Two electrons in FH₄¹¹⁺, with neighbouring nuclei 0.6 bohr apart

Nuclei of charges 1, 1, 9, 1 and 1 are fixed in that order on a line, 0.6 bohr apart. In atomic units and in the continuum, an electron has h = −∇²/2 − Σ Zₖ/rₖ. Bound the lowest level E of H = h₁ + h₂ + 1/r₁₂.

Final and intermediate bounds are rounded outwards (lower ones down, upper ones up). Gaps come from the printed bounds.

1. The united atom. Sharing the kinetic energy and the repulsion as 1/13, 1/13, 9/13, 1/13, 1/13 makes H an average of ions of charge 13. Their bare ground state has ⟨r₁₂⟩ = 35/208, so Bazley's projection gives E ≥ −169 + min(208/35, 507/8) = −5707/35 ≥ −163.06.

2. The two lowest levels e₁ and e₂ of h. With K = (κ² − ∇²)/2, each 1/rₖ is K/κ on e^(−κrₖ) and at most K/(2κ) on its K-orthogonal complement (Coulomb Sturmians). In K's inner product their normalized overlap is S = (1 + κd)e^(−κd) at distance d. So h's nth level is at least −κ²/2 if Σ Zₖ + λₙ ≤ 2κ, where λₙ is the nth largest eigenvalue of SₖₗZₗ.
At κ = 11.1, S is at most 0.0099 (d = 0.6), 0.0001 (d = 1.2), 0.0001 (d = 1.8) and 0.0001 (d = 2.4), and λ₁ is at most the largest row sum with the weights 0.01, 0.011, 1, 0.011, 0.01:
nuclei 1 and 5: 1 + (0.011·0.0099 + 9·0.0001 + 0.011·0.0001 + 0.01·0.0001)/0.01 ≤ 1.102
nuclei 2 and 4: 1 + (9.01·0.0099 + 0.011·0.0001 + 0.01·0.0001)/0.011 ≤ 9.110
nucleus 3: 9 + 0.022·0.0099 + 0.02·0.0001 ≤ 9.001
As 13 + 9.110 ≤ 2·11.1, e₁ ≥ −11.1²/2 ≥ −61.61.
At κ = 7.05, S, rounded up by less than 0.001, is 0.077, 0.003, 0.001 and 0.001, and by interlacing λ₂ is at most the largest absolute row sum after removing nucleus 3:
nuclei 1 and 5: 1 + 0.077 + 0.001 + 0.001 = 1.079
nuclei 2 and 4: 1 + 0.077 + 0.003 + 0.001 = 1.081
As 13 + 1.081 ≤ 2·7.05, e₂ ≥ −24.86. Without repulsion, E ≥ −2·61.61 = −123.22.

3. Projecting on the unknown orbital. With Δ = e₂ − e₁, the dipole sum rule limits each coordinate's variance in h's ground state to 1/(2Δ), so ⟨r₁₂⟩ ≤ √(3/Δ) for two electrons in it. Bazley's bound 2e₁ + min(√(Δ/3), Δ) rises with both levels, so their lower bounds may stand in.
E ≥ −2·61.61 + min(√(36.75/3), 36.75) = −119.72.

4. A trial state. Put both electrons in e^(−s) at nucleus 3, with s = 8.7r. Its kinetic energy is (1/2)·8.7², its self-repulsion is (5/8)·8.7, and its potential is 8.7·v(s), with v = 1/s − (1/s + 1)e^(−2s).
Charge 9 at the centre: v = 1.
Charge 2 at distance 0.6: s = 5.22 and v ≥ 0.19153.
Charge 2 at distance 1.2: s = 10.44 and v ≥ 0.095785.
So E ≤ 8.7² − 17.4·(9 + 2·0.19153 + 2·0.095785) + (5/8)·8.7 ≤ −85.47.

Result: −119.72 ≤ E ≤ −85.47. Relative to the trial state's total binding, 85.47, the gaps are 90.8% (united atom), 44.2% (no repulsion) and 40.1% (sum rule). A Gaussian basis gives e₁ ≈ −45.50 and e₂ ≈ −15.82 (uncertified), with which step 3 would give −87.85.

Second case. Nuclei of charges 1, 1, 9, 1 and 1 are fixed in that order on a line, 0.8 bohr apart.

1. The united atom. As in the last case.

2. The two lowest levels e₁ and e₂ of h.
At κ = 11.1, S is at most 0.0014 (d = 0.8), 0.0001 (d = 1.6), 0.0001 (d = 2.4) and 0.0001 (d = 3.2), and λ₁ is at most the largest row sum with the weights 0.01, 0.01, 1, 0.01, 0.01:
nuclei 1 and 5: 1 + (0.01·0.0014 + 9·0.0001 + 0.01·0.0001 + 0.01·0.0001)/0.01 ≤ 1.092
nuclei 2 and 4: 1 + (9.01·0.0014 + 0.01·0.0001 + 0.01·0.0001)/0.01 ≤ 2.262
nucleus 3: 9 + 0.02·0.0014 + 0.02·0.0001 ≤ 9.001
As 13 + 9.001 ≤ 2·11.1, e₁ ≥ −11.1²/2 ≥ −61.61.
At κ = 7.02, S, rounded up by less than 0.001, is 0.025, 0.001, 0.001 and 0.001, and by interlacing λ₂ is at most the largest absolute row sum after removing nucleus 3:
nuclei 1, 2, 4 and 5: 1 + 0.025 + 0.001 + 0.001 = 1.027
As 13 + 1.027 ≤ 2·7.02, e₂ ≥ −24.65. Without repulsion, E ≥ −2·61.61 = −123.22.

3. Projecting on the unknown orbital.
E ≥ −2·61.61 + min(√(36.96/3), 36.96) ≥ −119.72.

4. A trial state. Put both electrons in e^(−s) at nucleus 3, with s = 8.7r. Its kinetic energy is (1/2)·8.7², its self-repulsion is (5/8)·8.7, and its potential is 8.7·v(s), with v = 1/s − (1/s + 1)e^(−2s).
Charge 9 at the centre: v = 1.
Charge 2 at distance 0.8: s = 6.96 and v ≥ 0.14367.
Charge 2 at distance 1.6: s = 13.92 and v ≥ 0.071839.
So E ≤ 8.7² − 17.4·(9 + 2·0.14367 + 2·0.071839) + (5/8)·8.7 ≤ −82.97.

Result: −119.72 ≤ E ≤ −82.97. Relative to the trial state's total binding, 82.97, the gaps are 96.5% (united atom), 48.5% (no repulsion) and 44.3% (sum rule). A Gaussian basis gives e₁ ≈ −44.25 and e₂ ≈ −14.39 (uncertified), with which step 3 would give −85.35.

Third case. Nuclei of charges 1, 1, 9, 1 and 1 are fixed in that order on a line, 1.4 bohr apart.

1. The united atom. As in the last case.

2. The two lowest levels e₁ and e₂ of h.
At κ = 11.1, S is at most 0.0001 (d = 1.4), 0.0001 (d = 2.8), 0.0001 (d = 4.2) and 0.0001 (d = 5.6), and λ₁ is at most the largest row sum with the weights 0.01, 0.01, 1, 0.01, 0.01:
nuclei 1 and 5: 1 + (0.01·0.0001 + 9·0.0001 + 0.01·0.0001 + 0.01·0.0001)/0.01 ≤ 1.091
nuclei 2 and 4: 1 + (9.01·0.0001 + 0.01·0.0001 + 0.01·0.0001)/0.01 ≤ 1.091
nucleus 3: 9 + 0.02·0.0001 + 0.02·0.0001 ≤ 9.001
As 13 + 9.001 ≤ 2·11.1, e₁ ≥ −11.1²/2 ≥ −61.61.
At κ = 7.01, S, rounded up by less than 0.001, is 0.001, 0.001, 0.001 and 0.001, and by interlacing λ₂ is at most the largest absolute row sum after removing nucleus 3:
nuclei 1, 2, 4 and 5: 1 + 0.001 + 0.001 + 0.001 = 1.003
As 13 + 1.003 ≤ 2·7.01, e₂ ≥ −24.58. Without repulsion, E ≥ −2·61.61 = −123.22.

3. Projecting on the unknown orbital.
E ≥ −2·61.61 + min(√(37.03/3), 37.03) ≥ −119.71.

4. A trial state. Put both electrons in e^(−s) at nucleus 3, with s = 8.7r. Its kinetic energy is (1/2)·8.7², its self-repulsion is (5/8)·8.7, and its potential is 8.7·v(s), with v = 1/s − (1/s + 1)e^(−2s).
Charge 9 at the centre: v = 1.
Charge 2 at distance 1.4: s = 12.18 and v ≥ 0.082101.
Charge 2 at distance 2.8: s = 24.36 and v ≥ 0.041050.
So E ≤ 8.7² − 17.4·(9 + 2·0.082101 + 2·0.041050) + (5/8)·8.7 ≤ −79.75.

Result: −119.71 ≤ E ≤ −79.75. Relative to the trial state's total binding, 79.75, the gaps are 104% (united atom), 54.5% (no repulsion) and 50.1% (sum rule). A Gaussian basis gives e₁ ≈ −42.64 and e₂ ≈ −12.39 (uncertified), with which step 3 would give −82.10.